Particular solutions in a convex pentagon

The vertices are A(0, 0), B(8, 1), C(5, 5), D(3, 6) and E(2, 6), anticlockwise. Enclose the lowest eigenvalues of the continuum −∇² with hard walls.

Bounds are rounded outwards (lower ones down, upper ones up), and the relative error ε is rounded up.

In polar coordinates about a corner, with θ = 0 on the next side and continuous across the polygon, write [ν] = J_ν(0.874r) sin νθ. If ν is a multiple of 180°/angle, this vanishes on both adjacent sides. The sum u of the terms below solves −∇²u = 0.874²u exactly, and is fitted to be small on the walls. Every fit starts from an accurate finite-element estimate of the level.

corner | angle | terms | r, θ at (3.5, 3) | value there
A | 64.44° | −0.47[2.793] + 0.15[5.587] | 4.610, 33.5° | −0.209
B | 60.26° | 1.27[2.987] | 4.924, 29.2° | 0.550
C | 153.43° | 2.07[1.173] − 1.1[2.346] + 1.93[3.519] − 2.14[4.693] − 1.87[5.866] | 2.500, 79.7° | 1.011
D | 153.43° | −0.57[1.173] − 0.21[2.346] − 1.58[3.519] − 1.76[4.693] | 3.041, 99.5° | −0.209
E | 108.43° | −0.17[1.660] + 0.3[3.320] + 3.64[4.980] | 3.354, 45.0° | −0.148

side | u at its midpoint, corner by corner | proved bound on its size along the side
AB | 0.3272 − 0.2309 − 0.0852 = 0.0111 | 0.017
BC | 0.0621 − 0.1117 + 0.0603 = 0.0107 | 0.016
CD | −0.0636 + 0.0968 − 0.0262 = 0.0070 | 0.017
DE | −0.029 − 0.026 + 0.076 = 0.021 | 0.021
EA | 0.0006 + 0.0225 − 0.0095 = 0.0136 | 0.017

On the disc of radius 2.35 about (3.5, 3), the angular mean of u is 0.995 J₀(0.874r), whose square integrates to 0.995²π×2.35²(J₀² + J₁²), with J₀ = 0.193 and J₁ = 0.573 at the rim. So ‖u‖ ≥ 2.50. Then ε = (wall maximum)√area/‖u‖ ≤ 0.021√28/2.50 ≤ 0.045, and Moler–Payne puts a level between 0.874²/(1 ± ε), in [0.730, 0.800]. It is λ₁, since finite elements prove λ₂ ≥ 1.74. Longer sums, with the wavenumber refitted, give:

terms | relative error ε | lower | upper | time
16 | 0.036 | 0.738 | 0.794 | 0.1 s
24 | 0.0016 | 0.7658 | 0.7684 | 0.2 s
32 | 0.00011 | 0.76699 | 0.76717 | 0.2 s
40 | 1.4×10⁻⁵ | 0.767070 | 0.767092 | 0.3 s
48 | 2.6×10⁻⁶ | 0.7670789 | 0.7670830 | 0.3 s

With one corner left out and all 32 terms placed at the others, ε is 0.024 without C (ν = 1.173), 0.0085 without D (ν = 1.173), 0.0030 without E (ν = 1.660), 0.0015 without A (ν = 2.793) and 0.00051 without B (ν = 2.987).

Higher levels are enclosed in the same way, and numbered by finite-element bounds on their neighbours.

level | the one before ≤ | the next ≥ | ε, 48 terms | enclosure
2 | 0.768 | 1.88 | 3.0×10⁻⁶ | 1.759737 to 1.759749
3 | 1.76 | 3.06 | 1.2×10⁻⁵ | 1.906439 to 1.906486
4 | 1.91 | 3.23 | 1.1×10⁻⁵ | 3.118851 to 3.118920